An expectation value from energy bounds for a three-term power-law potential on the half-line

(a) A particle on the half-line x > 0, with ψ(0) = 0, has H = −d²/dx² + V with V = x⁴/2 + x² − 2/x (ħ²/2m = 1). E₀ is its lowest energy. Enclose ⟨1/x⟩₀, the average in the eigenstate of energy E₀.
(b) As in (a), with V = x⁴/2 + x² − 6/x.
(c) As in (a), with V = x⁴/2 + x² − 10/x.

Bounds are rounded outwards (lower ones down, upper ones up). Gaps and percentages come from the rounded numbers as printed.

(a) Writing ψ = xf(x) makes f a radial function in 3 dimensions, with ∇²f = f″ + 2f′/x and weight x².

If H + λO ≥ e, then E₀ + λ⟨O⟩₀ ≥ e. With an upper bound on E₀, each sign of λ bounds ⟨O⟩₀ from one side. Here O = 1/x. The state f = e^(−a²x²/2) has ⟨xⁿ⁺²⟩/⟨xⁿ⟩ = (n + 3)/(2a²) and ⟨x⟩ = 2/(√π·a), and kinetic energy 3a²/2. So ⟨H⟩ = 3a²/2 + 15/(8a⁴) + 3/(2a²) − 4a/√π, which has a minimum near a = 1.46, and a = 3/2 gives E₀ ≤ 27/8 + 10/27 + 2/3 − 6/√π = 953/216 − 6/√π < 1.027. That decimal is used below.

For real W(x), integrating ‖f′ + Wf‖² by parts gives H = A†A + U, with A = d/dx + W and U = V + div W − W², where div W = W′ + 2W/x (it is enough to treat f that vanish near x = 0). As A†A ≥ 0, H ≥ inf U, and a number lies under U if the difference can be written with no negative term.

With λ = 2/3, V becomes x⁴/2 + x² − 4/(3x). For W = 2x²/3 + 7/6,
  div W = 8x/3 + 7/(3x) and W² = 4x⁴/9 + 14x²/9 + 49/36
  U = x⁴/18 − 5x²/9 + 8x/3 − 49/36 + 1/x
  x(U − 13/8) = x⁵/18 − 5x³/9 + 8x²/3 − 215x/72 + 1 = (x − 3/4)²[(x − 2)²(x/18 + 70/243) + 88x/243 + 152/243] + 17x⁴/972 + 23x³/288 ≥ 0
so H + (2/3)O ≥ 13/8 > 1.62. Hence ⟨O⟩₀ ≥ (13/8 − 1.027)/(2/3) = 897/1000 > 0.89.

With λ = −2/3, V becomes x⁴/2 + x² − 8/(3x). For W = 13x²/20 + 8/5,
  div W = 13x/5 + 16/(5x) and W² = 169x⁴/400 + 52x²/25 + 64/25
  U = 31x⁴/400 − 27x²/25 + 13x/5 − 64/25 + 8/(15x)
  x(U + 1/2) = 31x⁵/400 − 27x³/25 + 13x²/5 − 103x/50 + 8/15 = (x − 2/3)²[(31/400)x(x − 2)² + (31/75)(x − 193/124)² + 1051/6200] + (35/432)(x − 2/5)² ≥ 0
so H − (2/3)O ≥ −1/2 = −0.5. Hence ⟨O⟩₀ ≤ (−1/2 − 1.027)/(−2/3) = 4581/2000 < 2.30.

So 0.89 ≤ ⟨1/x⟩₀ ≤ 2.30, a gap of 93% of the observable's standard deviation (1.51). Numerically (uncertified) ⟨1/x⟩₀ ≈ 1.758. On the same scale the lower bound misses it by 57%, and the upper by 36%.

(b) Take f = (1 + 4x/3)φ with φ = e^(−4x), so that f′/φ = −16x/3 − 8/3. Averaging over the normalized φ², ⟨xⁿ⁺¹⟩/⟨xⁿ⟩ = (n + 3)/8, so ⟨1/x⟩ = 4, ⟨x⟩ = 3/8, ⟨x²⟩ = 3/16, ⟨x³⟩ = 15/128, ⟨x⁴⟩ = 45/512, ⟨x⁵⟩ = 315/4096 and ⟨x⁶⟩ = 315/4096. Then
  norm = ⟨16x²/9 + 8x/3 + 1⟩ = 1/3 + 1 + 1 = 7/3
  kinetic = ⟨256x²/9 + 256x/9 + 64/9⟩ = 16/3 + 32/3 + 64/9 = 208/9
  potential = ⟨8x⁶/9 + 4x⁵/3 + 41x⁴/18 + 8x³/3 + x² − 32x/3 − 16 − 6/x⟩ = 35/512 + 105/1024 + 205/1024 + 5/16 + 3/16 − 4 − 16 − 24 = −11041/256
and E₀ ≤ (208/9 − 11041/256)/(7/3) = −46121/5376 < −8.579. That decimal is used below.

With λ = 1/2, V becomes x⁴/2 + x² − 11/(2x). For W = 14/5,
  div W = 28/(5x) and W² = 196/25
  U = x⁴/2 + x² − 196/25 + 1/(10x)
  x(U + 223/30) = x⁵/2 + x³ − 61x/150 + 1/10 = (x − 1/3)²(x³/2 + x²/3 + 7x/6 + 46/75) + (86/675)(x − 1/2)² ≥ 0
so H + (1/2)O ≥ −223/30 > −7.44. Hence ⟨O⟩₀ ≥ (−223/30 + 8.579)/(1/2) = 3437/1500 > 2.29.

With λ = −1/4, V becomes x⁴/2 + x² − 25/(4x). For W = 16/5,
  div W = 32/(5x) and W² = 256/25
  U = x⁴/2 + x² − 256/25 + 3/(20x)
  x(U + 243/25) = x⁵/2 + x³ − 13x/25 + 3/20 = x(x − 1/3)²(x²/2 + x/3 + 7/6) + (20/27)(x − 9/20)² + 23x/1350 ≥ 0
so H − (1/4)O ≥ −243/25 = −9.72. Hence ⟨O⟩₀ ≤ (−243/25 + 8.579)/(−1/4) = 1141/250 < 4.57.

So 2.29 ≤ ⟨1/x⟩₀ ≤ 4.57, a gap of 74% of the observable's standard deviation (3.08). Numerically (uncertified) ⟨1/x⟩₀ ≈ 3.142. On the same scale the lower bound misses it by 28%, and the upper by 46%.

(c) The state f = e^(−ax) has ⟨xⁿ⁺¹⟩/⟨xⁿ⟩ = (n + 3)/(2a), and kinetic energy a². So ⟨H⟩ = a² + 45/(4a⁴) + 3/a² − 10a, which has a minimum near a = 5.03, and a = 5 gives E₀ ≤ 25 + 9/500 + 3/25 − 50 = −12431/500 = −24.862. That decimal is used below.

With λ = 1/3, V becomes x⁴/2 + x² − 29/(3x). For W = 97/20,
  div W = 97/(10x) and W² = 9409/400
  U = x⁴/2 + x² − 9409/400 + 1/(30x)
  x(U + 70/3) = x⁵/2 + x³ − 227x/1200 + 1/30 = (x − 1/4)²(x³/2 + x²/4 + 35x/32 + 17/32) + 311x/38400 + 1/7680 ≥ 0
so H + (1/3)O ≥ −70/3 > −23.34. Hence ⟨O⟩₀ ≥ (−70/3 + 24.862)/(1/3) = 2293/500 > 4.58.

With λ = −1/3, V becomes x⁴/2 + x² − 31/(3x). For W = 3x²/16 + 207/40,
  div W = 3x/4 + 207/(20x) and W² = 9x⁴/256 + 621x²/320 + 42849/1600
  U = 119x⁴/256 − 301x²/320 + 3x/4 − 42849/1600 + 1/(60x)
  x(U + 5317/200) = 119x⁵/256 − 301x³/320 + 3x²/4 − 313x/1600 + 1/60 = (x − 2/3)²[(x − 1/5)²(119x/256 + 81/160) + (115/384)(x − 6/25)²] + 131x³/19200 + 7x²/43200 ≥ 0
so H − (1/3)O ≥ −5317/200 > −26.59. Hence ⟨O⟩₀ ≤ (−5317/200 + 24.862)/(−1/3) = 5169/1000 < 5.17.

So 4.58 ≤ ⟨1/x⟩₀ ≤ 5.17, a gap of 12% of the observable's standard deviation (5.02). Numerically (uncertified) ⟨1/x⟩₀ ≈ 5.030. On the same scale the lower bound misses it by 9.0%, and the upper by 2.8%.